Bose–Hubbard model on the square-kagome lattice at filling 3/4

Each site of the infinite square-kagome lattice (a square array of squares of A sites, whose facing sides form triangles with a shared tip B) holds any number of bosons, n = b†b. An A site (2/3 of all) has 2 square bonds and 2 tip bonds, and a B site has 4 tip bonds.
H = −Σ_square K_ij − ½ Σ_tip K_ij + Σ u_i, with K_ij = b_i†b_j + h.c. and u = 2n(n − 1).
Bound e, the lowest energy per site at mean density ⟨n⟩ = 3/4.

Bounds and percentage ranges are rounded outwards (lower ends down, upper ends up). Gaps and other percentages come from the printed numbers.

Anderson's bound writes H as a sum of overlapping cluster Hamiltonians h, each at least its lowest level. A chemical potential handles the density: replacing u by v = u + 0.9n shifts e by 0.675. Each h conserves N = Σ n, so small N can be diagonalized (levels at or near the minimum are rounded down, to certified floors). For the tail of large N, h is bounded by a sum of one-site floors, since ±K_ij ≤ n_i + n_j.
A square bond has h = −K₁₂ + (1/3)(v₁ + v₂). On |1, 1⟩, |2, 0⟩ (symmetrized) it is [0.6, −2; −2, 29/15]. For N = 0…2 the lowest levels are 0, −0.7, −0.8416. For whole n the floor is (2/3)n² − (41/30)n ≥ 0.6n − 1.3 on each end, so h ≥ 0.6N − 2.6, which is at least −0.8 from N = 3 on.
A tip bond, from A to B, has h = −½K₁₂ + (1/6)v₁ + ¼v₂. On |0, 2⟩, |1, 1⟩, |2, 0⟩ it is [1.45, −½√2, 0; −½√2, 3/8, −½√2; 0, −½√2, 29/30]. For N = 0…2 the lowest levels are 0, −0.314, −0.304. For whole n the floor is (1/3)n² − (41/60)n ≥ 0.6n − 37/30 on A and 0.5n² − 0.775n ≥ 0.6n − 0.875 on B, so h ≥ 0.6N − 253/120, which is at least −0.3084 from N = 3 on.
So e ≥ −0.675 + 2/3 × (−0.8416) + 4/3 × (−0.314) ≥ −1.655.

For the star of bonds around an A site, let h be 0.67u + 0.42n at the centre, plus the mean of 0.29u + 0.4n − K over its 2 square neighbours, plus the mean of 0.41u + 0.385n − 0.85K over its 2 tip neighbours. For N = 0…8 the lowest levels are 0, −0.626, −0.946, −1.0947, −1.0947, −0.943, −0.627, −0.146, 0.496. For whole n the floor is 1.34n² − 2.77n ≥ 0.9n − 2.33 on the centre, 0.29n² − 0.59n ≥ 0.9n − 1.86 on each of 2 tips and 0.41n² − 0.6425n ≥ 0.9n − 1.445 on each of 2 tips, so h ≥ 0.9N − 8.94, which is at least −0.84 from N = 9 on.
For the star of bonds around a B site, let h be 0.18u + 0.11n at the centre, plus the mean of 0.08u + 0.12n − 0.3K over its 4 tip neighbours. For N = 0…6 the lowest levels are 0, −0.085, −0.126, −0.143, −0.14, −0.117, −0.073, and none is below −0.009 from there to N = 9. For whole n the floor is 0.36n² − 0.55n ≥ 0.12n − 0.31 on the centre and 0.04n² − 0.085n ≥ 0.12n − 0.255 on each of 4 tips, so h ≥ 0.12N − 1.33, which is at least −0.13 from N = 10 on.
The stars add up to H with u replaced by u + 0.88n, so e ≥ −0.66 + 2/3 × (−1.0947) + 1/3 × (−0.143) ≥ −1.438.

Trial states bound e from above. The best Gutzwiller product of one-site states that was found has probabilities P(0), P(1), … ≈ 0.341, 0.527, 0.124, 0.008, <0.001, … with |⟨b⟩| = 0.84 on A, and 0.426, 0.503, 0.068, 0.003, <0.001, … with |⟨b⟩| = 0.75 on B. From its unrounded amplitudes, on-site energy 0.5044 and hopping −1.7928 give e ≤ −1.288. Products of clusters of 2 and 1 sites, holding 1/2 of the square bonds, give −1.300. Those of 3 sites, holding 1/2 of the square bonds and 1/2 of the tip bonds, give −1.311. Those of 4 and 1 sites, holding all the square bonds, give −1.319.

In the table, a cluster's bonds first have equal weights within a class, each with its share of its ends. Then each u, n and bond gets its own weight. The chemical potential is optimized for every entry. Sectors up to the listed N (lower for a row's smaller clusters) are certified one by one, on symmetric states, which hold the lowest level by Perron–Frobenius. A double star is a bond and every bond that touches it. A star's rim is the bonds among its tips. 'With all neighbours' adds every adjacent site, and all bonds among them. An asterisk means that the tail's floor is reached, so a higher N could do better. Gaps from the reweighted bounds to −1.319 are relative to T = 1.80, the size of the hopping energy in the cluster product.
clusters | sites | N ≤ | states in the largest sector | e ≥ (equal) | e ≥ (reweighted) | gap | seconds
bonds | 2, 2 | 24 | 25 | −1.653 | −1.612 | 16% | 0.3
triangles | 3 | 6 | 16 | −1.526 | −1.526 | 12% | 0.04
4-rings + tip bonds | 4, 2 | 7 | 20 | −1.547 | −1.542 | 12% | 0.1
stars | 5, 5 | 10 | 336 | −1.447 | −1.437 | 6.6% | 0.7
stars with their rims | 5, 5 | 10 | 511 | −1.460 | −1.437 | 6.6% | 1
double stars | 7, 7 | 17 | 57882 | −1.416 | −1.408 | 4.9% | 130
bonds with all neighbours | 7, 7 | 17 | 57882 | −1.421 | −1.407 | 4.9% | 130
triangles with all neighbours | 9 | 14 | 97944 | −1.406 | −1.395* | 4.2% | 39

For the triangles with all neighbours, leaving the weights of n, of u or of the bonds unoptimized gives −1.397, −1.403 or −1.405. With all weights free, also making equivalent sites agree on every P(n) up to n = 4 gives −1.394. Thus −1.394 ≤ e ≤ −1.319, and the Gutzwiller bound is too high by 1.7% to 5.9% of T.

With the hopping scaled by s, using reweighted stars with their rims:
s | e ≥ | Gutzwiller e ≤ | its largest |⟨b⟩|
1/4 | −0.227 | −0.169 | 0.60
1/2 | −0.570 | −0.464 | 0.74
3/4 | −0.985 | −0.853 | 0.81
5/4 | −1.908 | −1.745 | 0.86
3/2 | −2.390 | −2.216 | 0.88
2 | −3.374 | −3.182 | 0.89
As e is concave in s, the true hopping energy at s = 1 is at least (−3.374 + 1.319)/1 = −2.055 and at most (−1.319 + 0.57)/0.5 = −1.498.